Going beyond T2′ by ruling out fractions of an electron

Example 1: MgP⁻ at 5.20 Å (singlet), in 6-31G*

MgP⁻, with its nuclei 5.20 Å apart along z. We keep 8 electrons in 26 localized RHF/6-31G* orbitals, and freeze 20 core electrons. They are 4 filled, 4 empty valence and 18 outer.

H is the Hamiltonian in these orbitals, defined by its integrals rounded to doubles, and E₀ is its lowest singlet energy, in this finite basis and not the continuum. Energies are in millihartree, measured from the Hartree–Fock energy, rounded to −540.18867 hartree. Hartree–Fock means the solution that our iterations reach, which need not be the lowest. Bounds are proved, rounding errors included, and other numbers are only computed. The bounds are rounded outwards, and the windows between them come from the printed numbers, as do percentages. A solve can stop short of its optimum, usually by under 0.1 millihartree, so two solves of the same program can differ slightly.

A lower bound L comes from a semidefinite program that writes H − L as a sum of squares, plus terms that vanish at this electron number and spin. The P, Q and G conditions supply the squares O†O in which O is a sum of terms a_p a_q (P), of terms a†_p a†_q (Q), or of terms a†_p a_q and a constant (G). The T2′ condition supplies (C + u)†(C + u) + (C + v)(C + v)†, whose three-body parts cancel. Here C is a sum of cubic terms a†_p a_q a_r, and u and v are sums of single annihilators. We use the doublet part of T2′, in which C has spin ½ and is a sum of terms E_pq a_r, where E_pq = a†_p↑ a_q↑ + a†_p↓ a_q↓. The dual program minimizes the energy over one- and two-electron density matrices that give the vanishing terms a zero mean and no allowed square a negative one. No real state need have these relaxed density matrices.

An upper bound comes from a trial state, for which we try two or more choices of orbitals and starting point, suggested by a rough solve with T2′, and keep the most promising. Apart from the bound, we compute the state's second-order perturbation correction, from a random sample of its terms if there are too many to sum. After the rough solve, each solve starts near the trial state's density matrices or from an earlier solution, so a relaxed value that hardly affects the lower bound can stay too close to the trial state's.

A selected-CI trial state of about 1 million determinants in localized orbitals gives E₀ ≤ −152.6, and second-order perturbation theory would lower its energy by less than 0.01. P, Q and G give E₀ ≥ −208.5, so the window between the bounds is 55.9 wide. Adding T2′ gives E₀ ≥ −164.5, a window of 11.9. The rest of T2′, and the T1 condition, whose C is a sum of terms a_p a_q a_r, would together add less than 0.1.

To see what the relaxed density matrices of T2′ still get wrong, we recombine the orbitals into orthonormal ones that each lie on one atom. Outer orbitals lie beyond the valence shells.
number | orbital | occupation in the trial state | relaxed
1 | s(Mg) | 1.86 | 1.79
2 | s(P) | 1.96 | 1.95
3 | px(P) | 0.99 | 1.16
4 | py(P) | 0.99 | 1.16
5 | px(Mg) | 0.05 | 0.16
6 | py(Mg) | 0.05 | 0.16
7 | pz(Mg) | 0.18 | 0.19
8 | pz(P) | 1.78 | 1.27
9–17 | outer(Mg) | 0.03 | 0.04
18–26 | outer(P) | 0.12 | 0.11

The number N_A of electrons in any set A of these orbitals has integer eigenvalues, so (N_A − k)(N_A − k − 1) ≥ 0 for every integer k. If N_A has the mean k + f, with 0 ≤ f < 1, this says that its variance is at least f(1 − f). That is a condition on the two-electron density matrix, but P, Q, G and T2′ don't always imply it. Where it fails, we let X be the sum of the most violated of these operators, and bound H − μX, which lies below H for μ ≥ 0. The bound is concave in μ, and its slope is minus the relaxed mean of X. So the first slope limits the gain, and the best μ is where that mean changes sign. We round the largest possible gains up.

Each of up to four rounds tests one or more sets that hold all the orbitals of an atom or a fragment. Later rounds skip those that were far from violated, but always keep the tightest. Each round also runs a local search over all sets from 300 random starts, but we list and use the set that this finds only if it is violated by at least 0.01, and by 15% more than the others. We start at the μ whose largest possible gain is about 45% of the distance from the bound to the trial energy with its second-order correction, and choose up to five more from the results so far and the distance that is left.

Round 1.
set | mean and variance in the trial state | relaxed | relaxed variance − f(1 − f)
A1 = {1, 5–7, 9–17}, on Mg | 2.171, 0.144 | 2.346, 0.062 | 0.062 − 0.346·0.654 = −0.164
Take X = (N_A1 − 2)(N_A1 − 3), whose relaxed mean is −0.164.
μ | largest possible gain | E₀ ≥ | gain | relaxed mean of N_A1 | of X
32 | 5.3 | −160.2 | 4.3 | 2.28 | −0.095
64 | 10.5 | −158.6 | 5.9 | 2.22 | −0.015
78 | 12.8 | −158.5 | 6.0 | 2.22 | 0.007
We keep μ = 78, which leaves a window of 5.9.

Round 2, keeping what we have subtracted so far.
set | mean and variance in the trial state | relaxed | relaxed variance − f(1 − f)
A1 | 2.171, 0.144 | 2.215, 0.176 | 0.176 − 0.215·0.785 = 0.007
Too little violation is left in these sets to be worth another round.

So the best try gives −158.5 ≤ E₀ ≤ −152.6, and these inequalities have closed 50% of the window that T2′ left.

Example 2: KrF⁺ at 2.80 Å (singlet), in 6-31G*

The definitions and methods carry over from above, with every symbol now referring to this example.

KrF⁺, with its nuclei 2.80 Å apart along z. We keep 14 electrons in 31 localized RHF/6-31G* orbitals, and freeze 30 core electrons. They are 7 filled, 1 empty valence and 23 outer.

Energies are in millihartree, measured from the Hartree–Fock energy, rounded to −2850.39254 hartree.

A selected-CI trial state of about 1 million determinants in atom-centred orbitals gives E₀ ≤ −414.3, and second-order perturbation theory would lower its energy by 0.39. P, Q and G give E₀ ≥ −526.8, so the window between the bounds is 112.5 wide. Adding T2′ gives E₀ ≥ −432.5, a window of 18.2. The rest of T2′, and the T1 condition, whose C is a sum of terms a_p a_q a_r, would together add 4.1.

To see what the relaxed density matrices of T2′ still get wrong, we recombine the orbitals into orthonormal ones that each lie on one atom. An arrow gives the neighbour that a hybrid points to.
number | orbital | occupation in the trial state | relaxed
1 | s(Kr) | 1.98 | 1.98
2 | px(Kr) | 1.97 | 1.75
3 | py(Kr) | 1.97 | 1.75
4 | p(Kr→F) | 1.01 | 1.53
5 | p(F→Kr) | 1.96 | 1.72
6 | s(F) | 1.99 | 1.98
7 | px(F) | 1.98 | 1.51
8 | py(F) | 1.00 | 1.60
9–22 | outer(Kr) | 0.09 | 0.12
23–31 | outer(F) | 0.06 | 0.07

Round 1.
set | mean and variance in the trial state | relaxed | relaxed variance − f(1 − f)
A1 = {1–4, 9–22}, on Kr | 7.015, 0.019 | 7.125, 0.015 | 0.015 − 0.125·0.875 = −0.094
Take X = (N_A1 − 7)(N_A1 − 8), whose relaxed mean is −0.094.
μ | largest possible gain | E₀ ≥ | gain | relaxed mean of N_A1 | of X
84 | 7.9 | −427.8 | 4.7 | 7.05 | −0.023
120 | 11.3 | −427.3 | 5.2 | 7.03 | −0.001
130 | 12.3 | −427.3 | 5.2 | 7.03 | 0.009
We keep μ = 120, which leaves a window of 13.0.

Round 2, keeping what we have subtracted so far.
set | mean and variance in the trial state | relaxed | relaxed variance − f(1 − f)
A1 | 7.015, 0.019 | 7.033, 0.031 | 0.031 − 0.033·0.967 = −0.001
A2 = {6–8, 23–25, 27, 28, 30, 31}, found by a search | 5.003, 0.010 | 5.354, 0.216 | 0.216 − 0.354·0.646 = −0.013
Take X = (N_A2 − 5)(N_A2 − 6), whose relaxed mean is −0.013.
μ | largest possible gain | E₀ ≥ | gain | relaxed mean of N_A2 | of X
440 | 5.8 | −6633.3 | −6206.0 | 13.94 | 71.524
350 | 4.6 | −1885.1 | −1457.8 | 0.13 | 29.209
300 | 3.9 | −1088.8 | −661.5 | 2.26 | 11.430
240 | 3.2 | −708.8 | −281.5 | 4.10 | 2.651
130 | 1.7 | −470.5 | −43.2 | 4.41 | 1.413
99 | 1.3 | −444.2 | −16.9 | 5.02 | 0.466
No try gains enough to keep, so we stop.
The best μ is smaller than any of these, and could gain at most 1.3.

So the best try gives −427.3 ≤ E₀ ≤ −414.3, and these inequalities have closed 29% of the window that T2′ left.

Example 3: the cation CH₃ClN⁺ (SMILES N[CH+]Cl) with its N–C bond stretched to 3.30 Å, in 6-31G

The definitions and methods carry over from above, with every symbol now referring to this example.

The cation CH₃ClN⁺ (SMILES N[CH+]Cl), with its N–C bond stretched from 1.29 to 3.30 Å. Its nuclei are fixed at these points, in Å:
N 1.1 −2.715 0
C −0.816 −0.029 0
Cl −0.219 1.508 0
H4 2.118 −2.643 0
H5 0.706 −3.655 0
H6 −1.901 −0.158 0
We keep 18 electrons in 30 localized RHF/6-31G orbitals, and freeze 14 core electrons. They are 9 filled, 6 empty valence and 15 outer.

Energies are in millihartree, measured from the Hartree–Fock energy, rounded to −552.78886 hartree.

A selected-CI trial state of about 1 million determinants in natural orbitals gives E₀ ≤ −426.8, and second-order perturbation theory would lower its energy by 3.6. P, Q and G give E₀ ≥ −539.1, so the window between the bounds is 112.3 wide. Adding T2′ gives E₀ ≥ −454.0, a window of 27.2. The rest of T2′, and the T1 condition, whose C is a sum of terms a_p a_q a_r, would together add 7.5.

To see what the relaxed density matrices of T2′ still get wrong, we recombine the orbitals into orthonormal ones that each lie on one atom. An arrow gives the neighbour that a hybrid points to.
number | orbital | occupation in the trial state | relaxed
1 | pz(N) | 0.99 | 0.94
2 | p(N→C) | 1.82 | 1.61
3 | sp(C→N) | 1.20 | 1.25
4 | sp(N→H4) | 1.30 | 1.32
5 | s(H4) | 0.77 | 0.73
6 | sp(N→H5) | 1.30 | 1.32
7 | s(H5) | 0.76 | 0.73
8 | sp(C→Cl) | 0.88 | 0.87
9 | sp(Cl→C) | 1.09 | 1.10
10 | pz(C) | 0.48 | 0.62
11 | pz(Cl) | 1.53 | 1.61
12 | sp(C→H6) | 1.18 | 1.16
13 | s(H6) | 0.77 | 0.79
14 | s(Cl) | 1.98 | 1.98
15 | p(Cl) | 1.86 | 1.86
16–19 | outer(N) | 0.04 | 0.04
20–23 | outer(C) | 0.02 | 0.02
24–27 | outer(Cl) | 0.02 | 0.03
28 | outer(H4) | 0.00 | 0.00
29 | outer(H5) | 0.00 | 0.00
30 | outer(H6) | 0.00 | 0.00

Round 1.
set | mean and variance in the trial state | relaxed | relaxed variance − f(1 − f)
A1 = {1, 2, 4–7, 16–19, 28, 29}, on N, H4 and H5 | 6.990, 0.023 | 6.698, 0.022 | 0.022 − 0.698·0.302 = −0.189
A2 = {1, 2, 4, 6, 16–19}, on N | 5.454, 0.775 | 5.231, 0.761 | 0.761 − 0.231·0.769 = 0.583
A3 = {3, 8, 10, 12, 20–23}, on C | 3.762, 0.947 | 3.924, 0.923 | 0.923 − 0.924·0.076 = 0.853
A4 = {9, 11, 14, 15, 24–27}, on Cl | 6.479, 0.615 | 6.583, 0.583 | 0.583 − 0.583·0.417 = 0.340
Take X = (N_A1 − 6)(N_A1 − 7), whose relaxed mean is −0.189.
μ | largest possible gain | E₀ ≥ | gain | relaxed mean of N_A1 | of X
56 | 10.6 | −444.5 | 9.5 | 6.77 | −0.146
110 | 20.8 | −438.6 | 15.4 | 6.90 | −0.059
180 | 34.1 | −438.3 | 15.7 | 6.98 | 0.025
140 | 26.5 | −437.8 | 16.2 | 6.96 | −0.005
We keep μ = 140, which leaves a window of 11.0.

Round 2, keeping what we have subtracted so far.
set | mean and variance in the trial state | relaxed | relaxed variance − f(1 − f)
A1 | 6.990, 0.023 | 6.957, 0.035 | 0.035 − 0.957·0.043 = −0.006
Too little violation is left in these sets to be worth another round.

So the best try gives −437.8 ≤ E₀ ≤ −426.8, and these inequalities have closed 60% of the window that T2′ left.

Example 4: BS⁻ at 3.95 Å (singlet), in cc-pVDZ

The definitions and methods carry over from above, with every symbol now referring to this example.

BS⁻, with its nuclei 3.95 Å apart along z. We keep 10 electrons in 26 localized RHF/cc-pVDZ orbitals, and freeze 12 core electrons. They are 5 filled, 3 empty valence and 18 outer.

Energies are in millihartree, measured from the Hartree–Fock energy, rounded to −421.93898 hartree.

A selected-CI trial state of about 1 million determinants in atom-centred orbitals gives E₀ ≤ −296.7, and second-order perturbation theory would lower its energy by 0.39. P, Q and G give E₀ ≥ −389.4, so the window between the bounds is 92.7 wide. Adding T2′ gives E₀ ≥ −321.2, a window of 24.5. The rest of T2′, and the T1 condition, whose C is a sum of terms a_p a_q a_r, would together add 1.0.

To see what the relaxed density matrices of T2′ still get wrong, we recombine the orbitals into orthonormal ones that each lie on one atom. An arrow gives the neighbour that a hybrid points to.
number | orbital | occupation in the trial state | relaxed
1 | s(B) | 1.87 | 1.84
2 | p(B→S) | 0.26 | 0.44
3 | p(S→B) | 1.74 | 1.51
4 | s(S) | 1.97 | 1.96
5 | px(S) | 1.51 | 1.52
6 | py(S) | 1.51 | 1.52
7 | px(B) | 0.48 | 0.51
8 | py(B) | 0.48 | 0.51
9–17 | outer(B) | 0.06 | 0.07
18–26 | outer(S) | 0.11 | 0.12

Round 1.
set | mean and variance in the trial state | relaxed | relaxed variance − f(1 − f)
A1 = {1, 2, 7–17}, on B | 3.159, 0.144 | 3.367, 0.056 | 0.056 − 0.367·0.633 = −0.176
Take X = (N_A1 − 3)(N_A1 − 4), whose relaxed mean is −0.176.
μ | largest possible gain | E₀ ≥ | gain | relaxed mean of N_A1 | of X
61 | 10.8 | −311.9 | 9.3 | 3.30 | −0.113
120 | 21.2 | −311.3 | 9.9 | 3.13 | 0.139
96 | 16.9 | −309.6 | 11.6 | 3.21 | 0.003
We keep μ = 96, which leaves a window of 12.9.

Round 2, keeping what we have subtracted so far.
set | mean and variance in the trial state | relaxed | relaxed variance − f(1 − f)
A1 | 3.159, 0.144 | 3.215, 0.172 | 0.172 − 0.215·0.785 = 0.003
Too little violation is left in these sets to be worth another round.

So the best try gives −309.6 ≤ E₀ ≤ −296.7, and these inequalities have closed 47% of the window that T2′ left.

Example 5: TiClH with its Ti–Cl bond stretched to 5.10 Å (singlet), in 6-31G

The definitions and methods carry over from above, with every symbol now referring to this example.

TiClH, linear at the metal, with its Ti–Cl bond stretched from 2.23 to 5.10 Å. Its nuclei are fixed at these points, in Å:
Ti 0 0 −2.124
Cl 0 0 2.976
H 0 0 −3.854
We keep 12 electrons in 28 localized RHF/6-31G orbitals, and freeze 28 core electrons. They are 6 filled, 5 empty valence and 17 outer.

Energies are in millihartree, measured from the Hartree–Fock energy, rounded to −1308.21156 hartree.

A selected-CI trial state of about 1 million determinants in natural orbitals gives E₀ ≤ −170.8, and second-order perturbation theory would lower its energy by 0.11. P, Q and G give E₀ ≥ −225.5, so the window between the bounds is 54.7 wide. Adding T2′ gives E₀ ≥ −192.3, a window of 21.5. The rest of T2′, and the T1 condition, whose C is a sum of terms a_p a_q a_r, would together add 9.8.

To see what the relaxed density matrices of T2′ still get wrong, we recombine the orbitals into orthonormal ones that each lie on one atom.
number | orbital | occupation in the trial state | relaxed
1 | dz²(Ti) | 1.22 | 1.04
2 | s(Ti) | 1.19 | 1.02
3 | s(H) | 1.36 | 1.31
4 | s(Cl) | 1.99 | 1.99
5 | px(Cl) | 0.99 | 1.75
6 | py(Cl) | 1.98 | 1.74
7 | pz(Cl) | 1.95 | 1.73
8 | dxy(Ti) | 0.98 | 0.42
9 | dx²−y²(Ti) | 0.01 | 0.42
10 | dyz(Ti) | 0.00 | 0.17
11 | dxz(Ti) | 0.00 | 0.17
12–23 | outer(Ti) | 0.24 | 0.17
24–27 | outer(Cl) | 0.06 | 0.07
28 | outer(H) | 0.03 | 0.02

Round 1.
set | mean and variance in the trial state | relaxed | relaxed variance − f(1 − f)
A1 = {4–7, 24–27}, on Cl | 6.968, 0.032 | 7.275, 0.048 | 0.048 − 0.275·0.725 = −0.151
A2 = {1, 2, 8–23}, on Ti | 3.641, 0.396 | 3.391, 0.412 | 0.412 − 0.391·0.609 = 0.174
Take X = (N_A1 − 7)(N_A1 − 8), whose relaxed mean is −0.151.
μ | largest possible gain | E₀ ≥ | gain | relaxed mean of N_A1 | of X
63 | 9.6 | −186.3 | 6.0 | 7.12 | −0.025
83 | 12.6 | −186.6 | 5.7 | 7.06 | 0.051
73 | 11.1 | −186.2 | 6.1 | 7.09 | 0.005
We keep μ = 73, which leaves a window of 15.4.

Round 2, keeping what we have subtracted so far.
set | mean and variance in the trial state | relaxed | relaxed variance − f(1 − f)
A1 | 6.968, 0.032 | 7.092, 0.088 | 0.088 − 0.092·0.908 = 0.004
A2 | 3.641, 0.396 | 3.544, 0.447 | 0.447 − 0.544·0.456 = 0.199
A3 = {4–7, 12, 15–18, 24–27}, found by a search | 7.110, 0.110 | 7.229, 0.107 | 0.107 − 0.229·0.771 = −0.070
Take X = (N_A3 − 7)(N_A3 − 8), whose relaxed mean is −0.070.
μ | largest possible gain | E₀ ≥ | gain | relaxed mean of N_A3 | of X
99 | 7.0 | −197.4 | −11.2 | 6.95 | 0.703
76 | 5.4 | −187.9 | −1.7 | 7.08 | 0.221
52 | 3.7 | −185.0 | 1.2 | 7.16 | 0.051
32 | 2.3 | −184.8 | 1.4 | 7.20 | −0.024
43 | 3.1 | −184.7 | 1.5 | 7.18 | 0.012
We keep μ = 43, which leaves a window of 13.9.

Round 3, keeping what we have subtracted so far.
set | mean and variance in the trial state | relaxed | relaxed variance − f(1 − f)
A1 | 6.968, 0.032 | 7.013, 0.115 | 0.115 − 0.013·0.987 = 0.102
A2 | 3.641, 0.396 | 3.605, 0.463 | 0.463 − 0.605·0.395 = 0.224
A4 = {4–6, 16, 17, 24–26}, found by a search | 5.006, 0.009 | 5.175, 0.125 | 0.125 − 0.175·0.825 = −0.019
Take X = (N_A4 − 5)(N_A4 − 6), whose relaxed mean is −0.019.
μ | largest possible gain | E₀ ≥ | gain | relaxed mean of N_A4 | of X
320 | 6.1 | −10066.9 | −9882.2 | 12.00 | 41.966
84 | 1.6 | −600.9 | −416.2 | 9.91 | 19.754
63 | 1.2 | −222.0 | −37.3 | 6.18 | 5.712
56 | 1.1 | −205.6 | −20.9 | 5.18 | 1.515
42 | 0.8 | −192.8 | −8.1 | 5.07 | 0.532
26 | 0.5 | −187.3 | −2.6 | 5.13 | 0.221
No try gains enough to keep, so we stop.
The best μ is smaller than any of these, and could gain at most 0.5.

So the best try gives E₀ ≥ −184.7, and these inequalities have closed 35% of the window that T2′ left. Using T1 and the rest of T2′ instead does better, and gives −182.5 ≤ E₀ ≤ −170.8. We haven't combined the two.

Example 6: the anion FHN⁻ (SMILES [NH-]F) with its N–F bond stretched to 2.90 Å, in 6-31G

The definitions and methods carry over from above, with every symbol now referring to this example.

The anion FHN⁻ (SMILES [NH-]F), with its N–F bond stretched from 1.52 to 2.90 Å. Its nuclei are fixed at these points, in Å:
N 0.224 1.51 0
F −0.087 −1.373 0
H −0.78 1.79 0
We keep 14 electrons in 18 localized RHF/6-31G orbitals, and freeze 4 core electrons. They are 7 filled, 2 empty valence and 9 outer.

Energies are in millihartree, measured from the Hartree–Fock energy, rounded to −154.20203 hartree.

A selected-CI trial state of about 1 million determinants in localized orbitals gives E₀ ≤ −233.9, and second-order perturbation theory would lower its energy by 0.04. P, Q and G give E₀ ≥ −318.6, so the window between the bounds is 84.7 wide. Adding T2′ gives E₀ ≥ −265.0, a window of 31.1. The rest of T2′, and the T1 condition, whose C is a sum of terms a_p a_q a_r, would together add 23.1.

To see what the relaxed density matrices of T2′ still get wrong, we recombine the orbitals into orthonormal ones that each lie on one atom. An arrow gives the neighbour that a hybrid points to.
number | orbital | occupation in the trial state | relaxed
1 | s(N) | 1.97 | 1.97
2 | pz(N) | 1.86 | 1.70
3 | sp(N→H) | 1.14 | 1.11
4 | s(H) | 0.86 | 0.89
5 | s(F) | 1.99 | 1.99
6 | p(F) | 1.98 | 1.85
7 | pz(F) | 1.98 | 1.85
8 | p′(F) | 1.67 | 1.76
9 | p(N) | 0.45 | 0.75
10–13 | outer(N) | 0.04 | 0.06
14–17 | outer(F) | 0.06 | 0.08
18 | outer(H) | 0.00 | 0.01

Round 1.
set | mean and variance in the trial state | relaxed | relaxed variance − f(1 − f)
A1 = {5–8, 14–17}, on F | 7.681, 0.220 | 7.523, 0.051 | 0.051 − 0.523·0.477 = −0.198
A2 = {1–3, 9–13}, on N | 5.458, 0.564 | 5.584, 0.441 | 0.441 − 0.584·0.416 = 0.198
Take X = (N_A1 − 7)(N_A1 − 8), whose relaxed mean is −0.198.
μ | largest possible gain | E₀ ≥ | gain | relaxed mean of N_A1 | of X
70 | 13.9 | −252.3 | 12.7 | 7.54 | −0.162
140 | 27.8 | −243.3 | 21.7 | 7.58 | −0.094
220 | 43.6 | −238.4 | 26.6 | 7.62 | −0.029
280 | 55.5 | −237.9 | 27.1 | 7.63 | 0.017
250 | 49.5 | −237.7 | 27.3 | 7.63 | −0.007
We keep μ = 250, which leaves a window of 3.8.

Round 2, keeping what we have subtracted so far.
set | mean and variance in the trial state | relaxed | relaxed variance − f(1 − f)
A1 | 7.681, 0.220 | 7.632, 0.226 | 0.226 − 0.632·0.368 = −0.007
A2 | 5.458, 0.564 | 5.498, 0.565 | 0.565 − 0.498·0.502 = 0.315
Too little violation is left in these sets to be worth another round.

So the best try gives −237.7 ≤ E₀ ≤ −233.9, and these inequalities have closed 88% of the window that T2′ left.